The order of the low levels of LiHe₂⁵⁺ (isosceles triangle with apex angle 90°, R = 0.6 bohr)

Two electrons move in the continuum around fixed nuclei: He(1) and He(2) are each a distance R from Li, at an angle of 90°, where R = 0.6. In atomic units Ĥ = h₁ + h₂ + 1/r₁₂, with h = −∇²/2 − 2/r_He(1) − 3/r_Li − 2/r_He(2). Energies omit the nuclear repulsion, 2·6/0.6 + 4/0.8485 ≈ 24.714. The point group is C2v, with He(1) at (0, 0.42, −0.18), Li at (0, 0, 0.24) and He(2) at (0, −0.42, −0.18). Levels are numbered 1¹A₁, 2¹A₁, … in each sector. How much of their order can be proved?

Bounds are rounded outwards (lower ones down, upper ones up). Gaps come from the printed numbers.

The states of h below −1.16 are counted by the eigenvalues above 1 of its Birman–Schwinger kernel. Expanding that in 1950 Sturmians, with a bound on the rest, shows that eigenvalue number 31 is at most 0.941, so there are only 30: 13×a₁ + 7×b₂ + 7×b₁ + 3×a₂. Gaussian orbitals |i⟩ approximate those, and 5×a₁ + 2×b₂ + a₂ + 2×b₁ more allow for correlation. Bounds on their residuals prove h ≥ Σ eᵢ|i⟩⟨i| − 1.16(1 − P), where P projects on all 40. These are the main ones used below, with their radius about the centre of charge, their mean inverse distance from each kind of centre (which shows where they sit) and their e:

orbital | √⟨r²⟩ | ⟨1/r_He(1)⟩ | ⟨1/r_Li⟩ | e
1a₁ | 0.501 | 1.91 | 3.07 | −11.391
1b₂ | 0.806 | 1.89 | 1.45 | −6.393
2a₁ | 0.833 | 1.50 | 1.81 | −5.905
1b₁ | 0.992 | 1.14 | 1.28 | −4.885
3a₁ | 1.4 | 0.89 | 1.13 | −4.074
4a₁ | 1.5 | 0.90 | 0.83 | −2.919
2b₂ | 1.6 | 0.84 | 0.82 | −2.866
1a₂ | 1.6 | 0.76 | 0.74 | −2.693
3b₂ | 1.9 | 0.75 | 0.68 | −2.680
5a₁ | 1.8 | 0.71 | 0.74 | −2.616

Without repulsion a configuration has its bare energy, the sum of its e. A state with an electron outside P is only known to lie above −11.391 − 1.16 = −12.551, a ceiling on every bound from these orbitals. Bazley's projection restores part of the repulsion: by Cauchy–Schwarz, 1/r₁₂ is at least the operator that is (Q r₁₂ Q)⁻¹ on a set Q of configurations and 0 elsewhere, so that replacement lowers every level. Here Q holds all 1600 products, and the true Ĥ in the same space gives upper bounds (27 s). Each gap is relative to the level's distance below the one-electron ion at −11.389.

level | leading configuration (uncertified) | its bare energy | lower | upper | gap
1¹A₁ | (1a₁)² 99% | −11.391 − 11.391 = −22.782 | −20.926 | −20.802 | 1.3%
1³B₂ | 1a₁ 1b₂ over 99% | −11.391 − 6.393 = −17.784 | −16.647 | −16.624 | 0.44%
1¹B₂ | 1a₁ 1b₂ 98% | −11.391 − 6.393 = −17.784 | −16.281 | −16.183 | 2.0%
1³A₁ | 1a₁ 2a₁ 99% | −11.391 − 5.905 = −17.296 | −16.169 | −16.146 | 0.48%
2¹A₁ | 1a₁ 2a₁ 96% | −11.391 − 5.905 = −17.296 | −15.806 | −15.706 | 2.3%
1³B₁ | 1a₁ 1b₁ 98% | −11.391 − 4.885 = −16.276 | −15.246 | −15.226 | 0.52%
1¹B₁ | 1a₁ 1b₁ 97% | −11.391 − 4.885 = −16.276 | −15.078 | −15.020 | 1.6%
2³A₁ | 1a₁ 3a₁ 98% | −11.391 − 4.074 = −15.465 | −14.644 | −14.629 | 0.46%
3¹A₁ | 1a₁ 3a₁ 96% | −11.391 − 4.074 = −15.465 | −14.525 | −14.475 | 1.6%
3³A₁ | 1a₁ 4a₁ 93% | −11.391 − 2.919 = −14.310 | −13.595 | −13.567 | 1.3%
4¹A₁ | 1a₁ 4a₁ 94% | −11.391 − 2.919 = −14.310 | −13.568 | −13.527 | 1.9%
2³B₂ | 1a₁ 2b₂ 78% | −11.391 − 2.866 = −14.257 | −13.551 | −13.527 | 1.1%
2¹B₂ | 1a₁ 2b₂ 90% | −11.391 − 2.866 = −14.257 | −13.533 | −13.498 | 1.7%
3³B₂ | 1a₁ 3b₂ 78% | −11.391 − 2.680 = −14.071 | −13.457 | −13.434 | 1.1%
3¹B₂ | 1a₁ 3b₂ 89% | −11.391 − 2.680 = −14.071 | −13.421 | −13.381 | 2.0%
1³A₂ | 1a₁ 1a₂ 96% | −11.391 − 2.693 = −14.084 | −13.409 | −13.384 | 1.3%
1¹A₂ | 1a₁ 1a₂ 96% | −11.391 − 2.693 = −14.084 | −13.403 | −13.374 | 1.5%
4³A₁ | 1a₁ 5a₁ 50% | −11.391 − 2.616 = −14.007 | −13.385 | −13.365 | 1.0%

The same calculation puts every other level at −13.348 or above, so exactly 9·1 + 9·3 = 36 states lie lower, counting each level's spin and spatial degeneracy. The proved order is 1¹A₁ < 1³B₂ < 1¹B₂ < 1³A₁ < 2¹A₁ < 1³B₁ < 1¹B₁ < 2³A₁ < 3¹A₁ < {3³A₁, 4¹A₁, 2³B₂, 2¹B₂} < 3³B₂ < {3¹B₂, 1³A₂, 1¹A₂, 4³A₁}, with chains of overlapping enclosures in braces. Within braces, 3³A₁ lies below 2³B₂ and 2¹B₂.

Separate Temple–Lehmann bounds with correlated Gaussians narrow 1¹A₁ to [−20.8094603, −20.8094467], 1³B₂ to [−16.6262637, −16.6262138], 1¹B₂ to [−16.1914777, −16.1914034], 2¹A₁ to [−15.71803, −15.71769] and 3¹A₁ to [−14.48259, −14.48192].

Where one configuration makes up at least half of both a triplet and a singlet of the same symmetry, the best of these enclosures test Hund's rule. The means are those of the pure configuration in each spin:

configuration | levels | ⟨r₁₂⟩ | ⟨1/r₁₂⟩ | singlet − triplet | lower level
1a₁ 1b₂ | 1³B₂, 1¹B₂ | 0.981, 0.776 | 1.18, 1.70 | [0.4347361, 0.4348603] | triplet
1a₁ 2a₁ | 1³A₁, 2¹A₁ | 0.990, 0.807 | 1.18, 1.71 | [0.42797, 0.45131] | triplet
1a₁ 1b₁ | 1³B₁, 1¹B₁ | 1.08, 0.963 | 1.08, 1.35 | [0.148, 0.226] | triplet
1a₁ 3a₁ | 2³A₁, 3¹A₁ | 1.35, 1.32 | 0.863, 1.06 | [0.14641, 0.16208] | triplet
1a₁ 4a₁ | 3³A₁, 4¹A₁ | 1.53, 1.53 | 0.783, 0.842 | [−0.001, 0.068] | undecided
1a₁ 2b₂ | 2³B₂, 2¹B₂ | 1.52, 1.51 | 0.785, 0.826 | [−0.006, 0.053] | undecided
1a₁ 3b₂ | 3³B₂, 3¹B₂ | 1.89, 1.87 | 0.643, 0.717 | [0.013, 0.076] | triplet
1a₁ 1a₂ | 1³A₂, 1¹A₂ | 1.60, 1.59 | 0.737, 0.760 | [−0.019, 0.035] | undecided